A bound from hypervirial identities for a quadratic-plus-quartic potential in four dimensions

(a) A particle in four dimensions has H = −∇² + V with V = 9r⁴ − 9r² (ħ²/2m = 1). E₀ is its lowest energy with angular momentum ℓ = 1. Bound E₀ from below using only the relations between the moments of an eigenstate.
(b) As in (a), with ℓ = 2.

Bounds are rounded outwards (lower ones down, upper ones up). Gaps and percentages come from the rounded numbers as printed.

(a) Writing ψ = rYf(r), with Y a spherical harmonic, makes f a radial function in 6 dimensions, with ∇²f = f″ + 5f′/r and weight r⁵.

In an eigenstate the commutator of H with rⁿ⁺¹ d/dr averages to zero. Eliminating f′² by the equation of motion leaves E⟨rⁿ⟩ = ⟨rⁿV + rⁿ⁺¹V′/(2n + 2)⟩ − (n(n − 4)(n + 4)/(4(n + 1)))⟨rⁿ⁻²⟩. A combination of these reads E⟨w⟩ = ⟨wU⟩, and if its weight w(r) is positive then E ≥ inf U.

Here
  n = 2: E⟨r²⟩ = ⟨15r⁶ − 12r⁴ + 2⟩
The weight w = r² gives wU = 15r⁶ − 12r⁴ + 2, and
  r²(U − 4/3) = 15r⁶ − 12r⁴ − 4r²/3 + 2 = 15r²(r² − 2/3)² + 8(r² − 1/2)² ≥ 0
so E₀ ≥ 4/3 > 1.333.

Add
  n = 4: E⟨r⁴⟩ = ⟨63r⁸/5 − 54r⁶/5⟩
  n = 6: E⟨r⁶⟩ = ⟨81r¹⁰/7 − 72r⁸/7 − 30r⁴/7⟩
The weight w = r⁶ − 3r⁴ + 5r²/2 = r²(r² − 3/2)² + r²/4 gives wU = 81r¹⁰/7 − 1683r⁸/35 + 699r⁶/10 − 240r⁴/7 + 5, and
  r²(2r⁴ − 6r² + 5)(U − 7/2) = 162r¹⁰/7 − 3366r⁸/35 + 664r⁶/5 − 333r⁴/7 − 35r²/2 + 10 = (r² − 5/8)²[(r² − 5/3)²(162r²/7 + 1076/125) + 802r²/525 + 76/45] + 323r⁸/250 + 777r⁶/800 ≥ 0
so E₀ ≥ 7/2 = 3.5.

Upper bound. The mean energy of any trial state is at least E₀. The state f = e^(−ar²/2) has ⟨rⁿ⁺²⟩/⟨rⁿ⟩ = (n + 6)/(2a), and kinetic energy 3a. So ⟨H⟩ = 3a + 108/a² − 27/a, which has a minimum near a = 3.45, and a = 7/2 gives E₀ ≤ 21/2 + 432/49 − 54/7 = 1137/98 < 11.603.

A more flexible state does better. Take f = (1 + 3r²)φ with φ = e^(−5r²/2), so that f′/φ = r − 15r³. Averaging over the normalized φ², ⟨rⁿ⁺²⟩/⟨rⁿ⟩ = (n + 6)/10, so ⟨r²⟩ = 3/5, ⟨r⁴⟩ = 12/25, ⟨r⁶⟩ = 12/25 and ⟨r⁸⟩ = 72/125. Then
  norm = ⟨9r⁴ + 6r² + 1⟩ = 108/25 + 18/5 + 1 = 223/25
  kinetic = ⟨225r⁶ − 30r⁴ + r²⟩ = 108 − 72/5 + 3/5 = 471/5
  potential = ⟨81r⁸ − 27r⁶ − 45r⁴ − 9r²⟩ = 5832/125 − 324/25 − 108/5 − 27/5 = 837/125
and E₀ ≤ (471/5 + 837/125)/(223/25) = 12612/1115 < 11.312.

So 3.500 ≤ E₀ ≤ 11.312, a gap of 58% of the height above the bottom of the well (13.5). Numerically (uncertified) E₀ ≈ 11.2554. On the same scale the lower bounds 1.333 and 3.500 miss it by 73% and 57%, and the upper bounds 11.603 and 11.312 by 2.6% and 0.42%.

(b) Writing ψ = r²Yf(r), with Y a spherical harmonic, makes f a radial function in 8 dimensions, with ∇²f = f″ + 7f′/r and weight r⁷.

Eliminating f′² by the equation of motion leaves E⟨rⁿ⟩ = ⟨rⁿV + rⁿ⁺¹V′/(2n + 2)⟩ − (n(n − 6)(n + 6)/(4(n + 1)))⟨rⁿ⁻²⟩.

Here
  n = 2: E⟨r²⟩ = ⟨15r⁶ − 12r⁴ + 16/3⟩
The weight w = r² gives wU = 15r⁶ − 12r⁴ + 16/3, and
  r²(U − 19/3) = 15r⁶ − 12r⁴ − 19r²/3 + 16/3 = 15r²(r² − 2/3)² + 8(r² − 13/16)² + 5/96 ≥ 0
so E₀ ≥ 19/3 > 6.33.

Upper bound. Take f = φ = r e^(−9r²/4), so that f′/φ = 1/r − 9r/2. Averaging over the normalized φ², ⟨rⁿ⁺²⟩/⟨rⁿ⟩ = (n + 10)/9, so ⟨1/r²⟩ = 9/8, ⟨r²⟩ = 10/9 and ⟨r⁴⟩ = 40/27. Then
  kinetic = ⟨81r²/4 − 9 + 1/r²⟩ = 45/2 − 9 + 9/8 = 117/8
  potential = ⟨9r⁴ − 9r²⟩ = 40/3 − 10 = 10/3
and E₀ ≤ 117/8 + 10/3 = 431/24 < 17.96.

So 6.33 ≤ E₀ ≤ 17.96, a gap of 58% of the height above the bottom of the well (20.1). Numerically (uncertified) E₀ ≈ 17.839. On the same scale the lower bound misses it by 57%, and the upper by 0.60%.